Replacing the long-range repulsion in a 12-dot piece of the triangular lattice by a short-range lower bound

The dots, with one orbital each, lie on a triangular grid:

 1   2   3   4   5
   6       7   8       9
                10  11  12

The 16 nearest-neighbour bonds are 1–2–3–4–5, 7–8, 10–11–12, 1–6, 2–6, 3–7, 4–7, 4–8, 5–8, 8–10, 9–11 and 9–12. The Hamiltonian is H = −t Σ hᵢⱼ + U Σ nᵢ↑nᵢ↓ + Σ Vᵢⱼnᵢnⱼ, where hᵢⱼ = Σσ (c†ᵢσ cⱼσ + h.c.) hops along a bond. Here t = 1 and U = 8, so energies are in units of t. The last sum has each pair of dots once. At r spacings apart, Vᵢⱼ is 4/r rounded to 0.01.

E₀ is the lowest energy of this finite extended Hubbard model with three electrons. How much of the repulsion can a short-range model keep, while staying below it as an operator?

Bounds are rounded outwards (lower ones down, upper ones up), and the uniform repulsion W is rounded down. Errors come from the printed numbers.

Up to one-body terms the repulsion is ½Σᵢⱼ Vᵢⱼnᵢnⱼ, with Vᵢᵢ = U. Some of its rows are:
dot 1: 8.00, 4.00, 2.00, 1.33, 1.00, 4.00, 1.51, 1.11, 0.72, 0.92, 0.76, 0.64
dot 2: 4.00, 8.00, 4.00, 2.00, 1.33, 4.00, 2.31, 1.51, 0.87, 1.15, 0.92, 0.76
dot 3: 2.00, 4.00, 8.00, 4.00, 2.00, 2.31, 4.00, 2.31, 1.11, 1.51, 1.15, 0.92
dot 4: 1.33, 2.00, 4.00, 8.00, 4.00, 1.51, 4.00, 4.00, 1.51, 2.00, 1.51, 1.15
dot 5: 1.00, 1.33, 2.00, 4.00, 8.00, 1.11, 2.31, 4.00, 2.31, 2.31, 2.00, 1.51
dot 6: 4.00, 4.00, 2.31, 1.51, 1.11, 8.00, 2.00, 1.33, 0.80, 1.11, 0.87, 0.72

Put xᵢ = nᵢ − ρᵢ, with ρ = (0.38, 0.28, 0.12, 0.32, 0.13, 0.31, 0.19, 0.24, 0.28, 0.05, 0.31, 0.39) rounded from the density of H's numerical ground state, so that Σxᵢ = 0; all eigenvalues below are on such neutral vectors. If V − W is positive semidefinite on them, dropping ½x·(V − W)x can only lower the energy. This is Onsager's argument, and it leaves the repulsion W and a one-body potential. The simpler model's ground state, tried in the full H, also gives an upper bound. A uniform on-site W can be as large as V's least eigenvalue, 2.530, whose charge pattern is (0.11, −0.35, 0.49, −0.32, −0.05, 0.10, −0.29, 0.51, −0.06, −0.33, 0.22, −0.05). With W = 2.52, the dropped term's mean in H's numerical ground state is spread over V's eigenvectors as follows.

eigenvalue v | ⟨x²⟩ along it | ½(v − 2.52)⟨x²⟩
2.530 | 0.2045 | 0.001
2.900 | 0.2070 | 0.039
3.165 | 0.2289 | 0.074
3.674 | 0.3127 | 0.180
3.928 | 0.3150 | 0.222
4.000 | 0.3326 | 0.246
4.668 | 0.2101 | 0.226
6.283 | 0.1461 | 0.275
6.939 | 0.1340 | 0.296
11.676 | 0.0243 | 0.111
15.138 | 0.0181 | 0.114

A small semidefinite program then chooses, for each of three ranges, a W that is positive semidefinite on neutral vectors and makes that mean nearly least, and V − W ⪰ 0 is checked exactly after rounding. The longest-ranged W is not shown. The table has each entry where some W isn't 0.

dot or pair | V | W on-site | W up to one bond
1 | 8.00 | 3.85 | 6.44
2 | 8.00 | 3.09 | 4.86
3 | 8.00 | 1.13 | 4.93
4 | 8.00 | 3.13 | 5.54
5 | 8.00 | 2.51 | 5.08
6 | 8.00 | 3.88 | 5.71
7 | 8.00 | 3.01 | 4.65
8 | 8.00 | 2.87 | 4.68
9 | 8.00 | 3.80 | 5.32
10 | 8.00 | −0.10 | 4.91
11 | 8.00 | 3.45 | 5.25
12 | 8.00 | 3.87 | 6.43
1–2 | 4.00 | 0 | 1.87
1–6 | 4.00 | 0 | 2.21
2–3 | 4.00 | 0 | 1.23
2–6 | 4.00 | 0 | 1.46
3–4 | 4.00 | 0 | 1.55
3–7 | 4.00 | 0 | 1.23
4–5 | 4.00 | 0 | 1.72
4–7 | 4.00 | 0 | 1.38
4–8 | 4.00 | 0 | 1.53
5–8 | 4.00 | 0 | 1.32
7–8 | 4.00 | 0 | 1.16
8–10 | 4.00 | 0 | 1.34
9–11 | 4.00 | 0 | 1.54
9–12 | 4.00 | 0 | 2.11
10–11 | 4.00 | 0 | 1.41
11–12 | 4.00 | 0 | 2.06

Each interacting model's energy is certified by Cholesky factorization in every spin sector, in about 0.05 s. The best determinant found gives −3.2466, which is 0.0342 above the last row's upper bound. Errors are measured from that bound, as shares of this correlation energy.

W | largest eigenvalue of V − W | dropped term's mean in H's state | Σ⟨nᵢ↑nᵢ↓⟩ in the simpler model | E₀ ≥ | E₀ ≤ | lower bound's error
none (Hartree) | 15.14 | 4.472 | 0.19 | −8.8646 | −0.3755 | 16327%
uniform on-site | 12.62 | 1.784 | 0.07 | −5.4559 | −1.9528 | 6360%
on-site | 12.11 | 1.039 | 0.26 | −5.4828 | 0.8911 | 6439%
up to one bond | 6.06 | 0.340 | 0.01 | −3.6326 | −3.2661 | 1029%
up to two bonds | 5.87 | 0.196 | 0.004 | −3.4837 | −3.2728 | 593%
all of V | 0.00 | 0.000 | 0.003 | −3.2809 | −3.2808 | –

A lower bound loses the dropped mean plus whatever the simpler model gains by relaxing: in the row “on-site”, 1.039 + 1.1630 = 2.2020. Cutting V off in the fluctuations x, while keeping the one-body potential, isn't safe. Taking U alone or U and the bonds' Vᵢⱼ as W leaves least eigenvalues of −5.47 and −6.20 in V − W, and gives energies of about 0.714 and −3.101, both above E₀.